Josephson array at offset charge 2/5 on the hyperkagome lattice: moment bootstrap

On the infinite hyperkagome lattice (corner-sharing triangles in three dimensions), each site has a phase θ and an integer charge n = −i∂/∂θ. A site has 4 neighbours. With ν = n − 2/5 and θ_ij = θ_i − θ_j,
H = ½ Σ ν_i² − 0.1 Σ_⟨ij⟩ cos θ_ij.
Bound the ground-state energy per site, e.

Bounds and proved ranges are rounded outwards (lower ends down, upper ends up). Gaps come from the rounded bounds.

A first lower bound is an uncertainty relation. Let C + iS = 0.1 Σ_j exp i(θ − θ_j) around a site, so that C² + S² ≤ 0.16. For A = ν − i(3/4)S, A†A ≥ 0 reads ν² ≥ ¾C − (9/16)S². A site's energy is at least ½ν² − ½C ≥ (9/32)C² − (1/8)C − 0.045, so e ≥ −53/900. Using instead ν² ≥ 0.16 and C ≤ 0.4 gives −0.12.

Trial states give the upper bounds 0.0582 from a mean-field product with ⟨n⟩ = 0.28 and |⟨exp iθ⟩| = 0.55; 0.0552 from a product of clusters of 3 sites.

The bootstrap works with the moments of a large periodic lattice's ground state, which stays a ground state when averaged over the space group, complex conjugation and the global phase. Let 1 be a neighbour of site 0, with a prime for another such neighbour, and average over the choices. Products are Weyl-ordered. Then
e = ½⟨ν²⟩ − 0.2⟨cos(θ₀ − θ₁)⟩.
Minimizing this under constraints that the ground state obeys gives a lower bound. For any operators O, the matrix ⟨O†O′⟩ is positive (positivity), and ⟨[H, O]⟩ = 0 (stationarity). As no O can lower the energy, the matrix G(O, O′) = ½⟨O†[H, O′] + O′†[H, O]⟩ is positive too (stability). For example,
⟨[H, ν₀ exp i(θ₀ − θ₁)]⟩ = −0.05 − 0.15⟨cos(θ₁ − θ₁′)⟩ − ⟨ν₀ν₁ cos(θ₀ − θ₁)⟩ + ⟨ν₀² cos(θ₀ − θ₁)⟩ + 0.05⟨cos(2θ₀ − 2θ₁)⟩ + 0.15⟨cos(2θ₀ − θ₁ − θ₁′)⟩ = 0
G(exp(iθ), exp(iθ)) = 1/2 + ⟨ν⟩
G(exp(−iθ), exp(−iθ)) = 1/2 − ⟨ν⟩
G(exp i(θ₀ − θ₁), exp i(θ₀ − θ₁)) = 1

The first rung is positivity for the operators 1, ν₀, and ν_j and exp ±iθ_0j for the 4 neighbours j of site 0. Later rungs add stationarity and stability, which grow with the moments in use, and these groups of operators (not counting any that the first rung has):
phases (29 operators): exp iθ within three steps
far (28 operators): ν and exp iθ_ij on bonds with an end within one step
two-step (28 operators): exp iθ_ik for two-step paths ijk that contain site 0
doubles (44 operators): exp 2iθ_ij on bonds at site 0, and exp ±i(θ_ji + θ_jk) for paths ijk that contain site 0
kicks (52 operators): exp iθ_i times 1, ν_i, ν_j or exp iθ_ij, and adjoints, on the same bonds
currents (16 operators): ν_i exp ±iθ_ij there
integers: ⟨O†N(N − 1)O′⟩ is positive for phase factors O, as N = n₀ or n₀ + n_j is a whole number
Each dual certificate is checked in interval arithmetic. Its residual is controlled by a priori bounds from ⟨ν²⟩ ≤ 0.57, which holds because e is at most the energy of n = 0.

Each row keeps the earlier constraints. Where there was a choice, the first column shows the gap that each candidate would leave, and the best was taken. Gaps to 0.0552 are relative to the best trial state's gain over the state n = 0, which is 0.08 − 0.0552 = 0.0248.
gap if added | added | moments | largest matrix | e ≥ | gap | seconds (other candidates excluded)
– | first rung | 16 | 14 | −0.0368 | 371% | 0.01
phases 371%, far 358%, two-step 340%, doubles 311%, kicks 294%, currents 294%, integers 220%, stationarity 371%, stability 371% | integers | 79 | 14 | 0.0007 | 220% | 0.02
phases 216%, far 202%, two-step 191%, doubles 167%, kicks 89%, currents 89%, stationarity 201%, stability 220% | kicks | 95 | 26 | 0.0332 | 89% | 0.05
phases 89%, far 88%, two-step 88%, doubles 88%, currents 80%, stationarity 80%, stability 89% | stationarity | 95 | 26 | 0.0354 | 80% | 0.06
phases 80%, far 76%, two-step 79%, doubles 80%, currents 77%, stability 80% | far | 192 | 42 | 0.0364 | 76% | 0.1
phases 76%, two-step 75%, doubles 75%, currents 64%, stability 76% | currents | 220 | 58 | 0.0393 | 64% | 0.1
phases 64%, two-step 58%, doubles 59%, stability 64% | two-step | 415 | 82 | 0.0407 | 58% | 0.3
phases 58%, doubles 54%, stability 58% | doubles | 667 | 126 | 0.0418 | 54% | 1
phases 54%, stability 54% | phases | 725 | 126 | 0.0418 | 54% | 1
– | stability | 940 | 126 | 0.0418 | 54% | 2
The last rung has 73 stationarity equations. Its gap is 273% without integers, 71% without currents, 59% without two-step, 58% without doubles, 58% without stationarity, 57% without far and still 54% without any one of phases, stability or kicks.

Some optimal moments of the first and last rungs follow. They are uncertified, and quantities at an optimum use their unrounded values. Extremizing a moment on the last rung, with the energy held below the best trial state's, proves a range for it. A dash marks a first-rung moment that isn't in e.
moment | first rung | last rung | proved range
⟨ν⟩ | – | −0.10 | −0.33 to 0.13
⟨ν²⟩ | 0.07 | 0.24 | 0.19 to 0.30
⟨cos(θ₀ − θ₁)⟩ | 0.35 | 0.39 | 0.20 to 0.47
⟨ν₀ν₁⟩ | – | −0.03 | −0.10 to 0.11
⟨cos(2θ₀ − 2θ₁)⟩ | – | 0.01 | −0.06 to 0.08
The mean charge ⟨n⟩ = ⟨ν⟩ + 2/5 is strictly between 0 and 1, which excludes a Mott insulator of integer filling. In all, 0.0418 ≤ e ≤ 0.0552.

With integers, kicks, stationarity, far and currents added, at other Josephson couplings:
factor | e ≥ | trial state's e | ⟨ν⟩
1/4 | 0.079303 | 0.079377 | −0.4002 to −0.3975
1/2 | 0.0751 | 0.0776 | −0.41 to −0.11
2 | −0.056 | −0.025 | −0.32 to 0.26
4 | −0.286 | −0.234 | −0.33 to 0.33